An image state above a dielectric film

A film of thickness d = 5 and permittivity 2 lies on a metal, so v = (1/12)/z + (2/9)Σ (−1/3)ⁿ⁻¹/(z + 5n) over n ≥ 1. In atomic units H = −½ d²/dz² + V on the continuum z > 0, with a hard wall at 0 and V = −v. Enclose E, the third level.

Bounds are rounded outwards (lower ones down, upper ones up), and coefficients so as to raise the parabola. Gaps and percentages come from the printed numbers.

Near 0, v ≈ (1/12)/z + 0.03836, and far out v ≈ 0.25/z − 0.625/z². Since V ≥ −0.25/z, the Coulomb level with two nodes, n = 3, gives E ≥ −0.25²/(2·3²) = −1/288. V is concave in z², so it lies below the parabola −0.002812 + 0.00000005478z² that touches at z = 130. Its frequency is ω = √0.00000010956, so E ≤ −0.002812 + 5.5ω ≤ −0.000991.

Some values, each from the unrounded v:
z | z·v | V | parabola
2 | 0.137 | −0.0684 | −0.00281
7 | 0.189 | −0.0270 | −0.00281
20 | 0.223 | −0.0111 | −0.00279
30 | 0.231 | −0.00770 | −0.00276
50 | 0.238 | −0.00476 | −0.00268
70 | 0.241 | −0.00345 | −0.00254
100 | 0.244 | −0.00244 | −0.00226
200 | 0.247 | −0.00123 | −6.21e-4
300 | 0.248 | −8.26e-4 | 0.00212

Temple's E ≥ ⟨H⟩ − variance/(ρ − ⟨H⟩) needs a floor ρ under all but three levels. Counting nodes in a staircase below V gives ρ = −0.00161.

Lehmann's and Ritz's bounds from z (1 + (α − 1/12)z)exp(−αz), with a geometric sequence of α chosen afresh in each row. The moments (uncertified) are Ritz's, and the variance is that of the mixture with the highest Temple bound. Gaps are relative to the binding at the best upper bound.
functions | first α | ratio | ⟨z⟩ | ⟨v⟩ | variance | lower | upper | gap/binding | seconds, given the α
3 | 0.055 | 1.5 | 69.3 | 0.00491 | 4.4e-8 | −0.002658 | −0.002613 | 0.017 | 0.03
4 | 0.05 | 1.5 | 72.8 | 0.00463 | 2.7e-8 | −0.002635 | −0.002608 | 0.010 | 0.03
5 | 0.06 | 1.3 | 69.7 | 0.00480 | 4.8e-9 | −0.0026212 | −0.0026173 | 0.0015 | 0.03
7 | 0.06 | 1.3 | 69.5 | 0.00481 | 4.5e-10 | −0.00261774 | −0.00261754 | 7.6e-5 | 0.04
10 | 0.06 | 1.2 | 69.3 | 0.00482 | 1.0e-11 | −0.0026176871 | −0.0026176823 | 1.8e-6 | 0.05
14 | 0.04 | 1.2 | 69.3 | 0.00482 | 6.8e-14 | −0.002617683280 | −0.002617683212 | 2.6e-8 | 0.2

So −0.002617683280 ≤ E ≤ −0.002617683212. Half of the variance comes from z < 7.4 with three functions, and from z < 4.1 with 14. Relative to the binding energy, the earlier lower bound falls short of the best upper one by 33% (Coulomb). The state is bound by about 71.2 meV, 3.7 nm above the wall on average.

Varying d:
d | parabola | lower | upper
1.75 | −0.001017 | −0.0029926 | −0.0029925
3.5 | −0.001002 | −0.0027592 | −0.0027590
5 | −0.000991 | −0.0026177 | −0.0026176
7 | −0.000977 | −0.0024728 | −0.0024727
14 | −0.000929 | −0.0021471 | −0.0021470